Six-state clock model on the square bilayer, with J₁, J₁′, J₂ and J₂′

The infinite square bilayer consists of the integer points (x, y, z) with z = 0 or 1, with metric R² = x² + y² + z². Each site has an angle φ that is a multiple of 60°, and H = Σ 2J cos(φᵢ − φⱼ), counting each pair once, with couplings labelled by symmetry class.

class | R² | example | pairs per site
1 | 1 | (0,0,0) to (1,0,0), Δz = 0 | 2
1′ | 1 | (0,0,0) to (0,0,1), Δz = ±1 | 1/2
2 | 2 | (0,0,0) to (1,0,1), Δz = ±1 | 2
2′ | 2 | (0,0,0) to (1,1,0), Δz = 0 | 2

Bound the ground-state energy per site, E₀, for (J₁, J₁′, J₂, J₂′) = (−3, 2, −1, 1), (6, −5, −1, 3), (2, 1, 1, 1) and (4, 2, −1, 2).

With spatial averages C = ⟨2cos(φᵢ − φⱼ)⟩, the energy per site is E = 2J₁C₁ + (1/2)J₁′C₁′ + 2J₂C₂ + 2J₂′C₂′. An inequality that holds in every state of a small cluster can be averaged over all the cluster's symmetry images. That makes it a linear constraint on these moments in any configuration, periodic or not. Below, a, b, c, … are the values on a cluster's sites, in order, and brackets give the classes of their pairs. Each step adds a constraint that the last optimum violates, and minimizes E again. The steps were picked from a wider search, with the final certificate known.

For (−3, 2, −1, 1), E = −6C₁ + C₁′ − 2C₂ + 2C₂′. Term by term, E ≥ −22 at the moments (C₁, C₁′, C₂, C₂′) = (2, −2, 2, −2).
On the right triangle a (0,0,0), b (1,0,0), c (0,1,0) [ab, ac in class 1; bc in 2′], with [ab] for 2cos(a − b), −3[ab] − 3[ac] + 2[bc] ≥ −8 in all 6³ states, so L₁ = 4 − 3C₁ + C₂′ ≥ 0. It was −4 at the last optimum; now linear programming gives E ≥ −14 at (2, −2, 2, 2).
On the right triangle a (0,0,0), b (1,0,0), c (0,0,1) [ab in 1; ac in 1′; bc in 2], −[ab] + [ac] − 2[bc] ≥ −4 in all 6³ states, so L₂ = 4 − C₁ + C₁′ − 2C₂ ≥ 0. It was −4; now E ≥ −34/3 at (2/3, −2, 2/3, −2).
On (1,0,0), (0,1,0), (0,0,1) [ac, bc in 2; ab in 2′], 2[ab] − [ac] − [bc] ≥ −4 in all 6³ states, so L₃ = 2 − C₂ + C₂′ ≥ 0. It was −2/3; now E ≥ −78/7 at (6/7, −2, 4/7, −10/7).
On the sites of L₂, −[ab] + 2[ac] − [bc] ≥ −4 in all 6³ states, so L₄ = 4 − C₁ + 2C₁′ − C₂ ≥ 0. It was −10/7; now E ≥ −11 at (1, −1, 1, −1).
On the square a (0,0,0), b (1,0,0), c (0,0,1), d (1,0,1) [ab, cd in 1; ac, bd in 1′; ad, bc in 2], −[ab] + [ac] − [ad] − [bc] + [bd] − [cd] ≥ −4 in all 6⁴ states, so L₅ = 2 − C₁ + C₁′ − C₂ ≥ 0. It was −1; now E ≥ −32/3 at (4/3, 4/3, 2, 0).
On the sites of L₃, 2[ab] − 3[ac] − 3[bc] ≥ −8 in all 6³ states, so L₆ = 4 − 3C₂ + C₂′ ≥ 0. It was −2; now E ≥ −10 at (2, 2, 2, 2).
The certificate is E + 10 = (5/3)L₁ + L₅ + (1/3)L₆, in which no term is negative. From above, a search of periodic cells suggests φ = 0° everywhere. Per cell 2cos(φᵢ − φⱼ) sums to 8 over 4, 2 over 1, 8 over 4 and 8 over 4 pairs, which matches the optimum, so E₀ = −10.
Relative to the ordering energy (a uniformly random configuration’s energy minus this one’s), 10, the gap went 120%, 40%, 13%, 11%, 10%, 6.7%, 0, and dropping one constraint reopens it to 60% (L₁), 10% (L₅) or 6.7% (L₆). For general couplings the multipliers are (−4J₁ − J₁′)/6 on L₁, J₁′/2 on L₅, (4J₁ + J₁′ + 12J₂′)/6 on L₆ and −2J₁ − J₁′ − 2J₂ − 6J₂′ on (2 − C₂). Varying J₁′ alone, the proof holds for 0 ≤ J₁′ ≤ 2.

For (6, −5, −1, 3), E = 12C₁ − (5/2)C₁′ − 2C₂ + 6C₂′. With L₁ to L₆, E ≥ −41 at (−2, 2, 0, −2).
On the sites of L₁, 3[ab] + 3[ac] + 2[bc] ≥ −8 in all 6³ states, so L₇ = 4 + 3C₁ + C₂′ ≥ 0. It was −4; now E ≥ −25 at (−1, 2, 1, −1).
On the sites of L₂, [ab] − 2[ac] − [bc] ≥ −4 in all 6³ states, so L₈ = 4 + C₁ − 2C₁′ − C₂ ≥ 0. It was −2; now E ≥ −145/6 at (−2/3, 5/3, 0, −2).
On the sites of L₁, [ab] + [ac] + 2[bc] ≥ −4 in all 6³ states, so L₉ = 2 + C₁ + C₂′ ≥ 0. It was −2/3; now E ≥ −45/2 at (−1, 1, 1, −1).
On the square a (0,0,0), b (1,0,0), c (0,1,0), d (1,1,0) [ab, ac, bd, cd in 1; ad, bc in 2′], [ab] + [ac] + [ad] + [bc] + [bd] + [cd] ≥ −4 in all 6⁴ states, so L₁₀ = 2 + 2C₁ + C₂′ ≥ 0. It was −1; now E ≥ −137/8 at (−1/2, 5/4, 1, −1).
On the regular tetrahedron a (0,0,0), b (1,1,0), c (1,0,1), d (0,1,1) [ac, ad, bc, bd in 2; ab, cd in 2′], [ab] − [ac] − [ad] − [bc] − [bd] + [cd] ≥ −4 in all 6⁴ states, so L₁₁ = 2 − 2C₂ + C₂′ ≥ 0. It was −1; now E ≥ −17 at (0, 2, 0, −2).
The certificate is E + 17 = (5/4)L₈ + (43/8)L₁₀ + (3/8)L₁₁ + (1/4)(2 + C₂′). Take φ = 240° where y ≡ 0 mod 2; otherwise φ = 60° (4-site cell). Per cell 2cos(φᵢ − φⱼ) sums to 0 over 8, 4 over 2, 0 over 8 and −16 over 8 pairs, which matches the optimum, so E₀ = −17.
Relative to the ordering energy, 17, the gap went 141%, 47%, 42%, 32%, 0.74%, 0, and dropping one constraint reopens it to 24% (L₈), 30% (L₁₀) or 0.74% (L₁₁). The simpler choice of φ = 0° everywhere has moments (2, 2, 2, 2), so the certificate's nonzero terms are L₁₀ = 8 and 2 + C₂′ = 4, and it lies (43/8)·8 + (1/4)·4 = 44 above the lower bound.

For (2, 1, 1, 1), E = 4C₁ + (1/2)C₁′ + 2C₂ + 2C₂′. With L₁ to L₁₁, E ≥ −9 at (−2, −2, −2, 2).
On the sites of L₂, [ab] + 2[ac] + [bc] ≥ −4 in all 6³ states, so L₁₂ = 4 + C₁ + 2C₁′ + C₂ ≥ 0. It was −4; now E ≥ −17/2 at (0, −1, −2, −2).
On the sites of L₃, 2[ab] + 3[ac] + 3[bc] ≥ −8 in all 6³ states, so L₁₃ = 4 + 3C₂ + C₂′ ≥ 0. It was −4; now E ≥ −8 at (−2, 0, −2, 2).
On the sites of L₂, 2[ab] + [ac] + [bc] ≥ −4 in all 6³ states, so L₁₄ = 4 + 2C₁ + C₁′ + C₂ ≥ 0. It was −2; now E ≥ −7 at (−2, 2, −2, 2).
The certificate is E + 7 = (3/2)L₁₀ + (1/2)L₁₃ + (1/2)L₁₄. Take φ = 180° where x + y ≡ 0 mod 2; otherwise φ = 0° (4-site cell). Per cell 2cos(φᵢ − φⱼ) sums to −16 over 8, 4 over 2, −16 over 8 and 16 over 8 pairs, which matches the optimum, so E₀ = −7.
Relative to the ordering energy, 7, the gap went 29%, 21%, 14%, 0, and dropping one constraint reopens it to 21% (L₁₀), 21% (L₁₃) or 14% (L₁₄). For general couplings the multipliers are (2J₁ − J₁′)/2 on L₁₀, (J₁′ + 4J₂′ − 2J₁)/2 on L₁₃, J₁′/2 on L₁₄ and 3J₁ − 2J₁′ + 2J₂ − 6J₂′ on (2 + C₂). Varying J₁′ alone, the proof holds for 0 ≤ J₁′ ≤ 1.

For (4, 2, −1, 2), E = 8C₁ + C₁′ − 2C₂ + 4C₂′. With L₁ to L₁₄, E ≥ −14 at (−2, −2, 2, 2).
The certificate is E + 14 = 4L₁₀ + (2 + C₁′) + 2(2 − C₂). Take φ = 300° where x + y + z ≡ 0 mod 2; otherwise φ = 120° (4-site cell). Per cell 2cos(φᵢ − φⱼ) sums to −16 over 8, −4 over 2, 16 over 8 and 16 over 8 pairs, which matches the optimum, so E₀ = −14.
Relative to the ordering energy, 14, dropping one constraint reopens the gap to 5.4% (L₁₀). The simpler choice of φ = 0° everywhere has moments (2, 2, 2, 2), so the certificate's nonzero terms are L₁₀ = 8 and 2 + C₁′ = 4, and it lies 4·8 + 4 = 36 above the lower bound.

The searches whose results were kept took 0.1 s.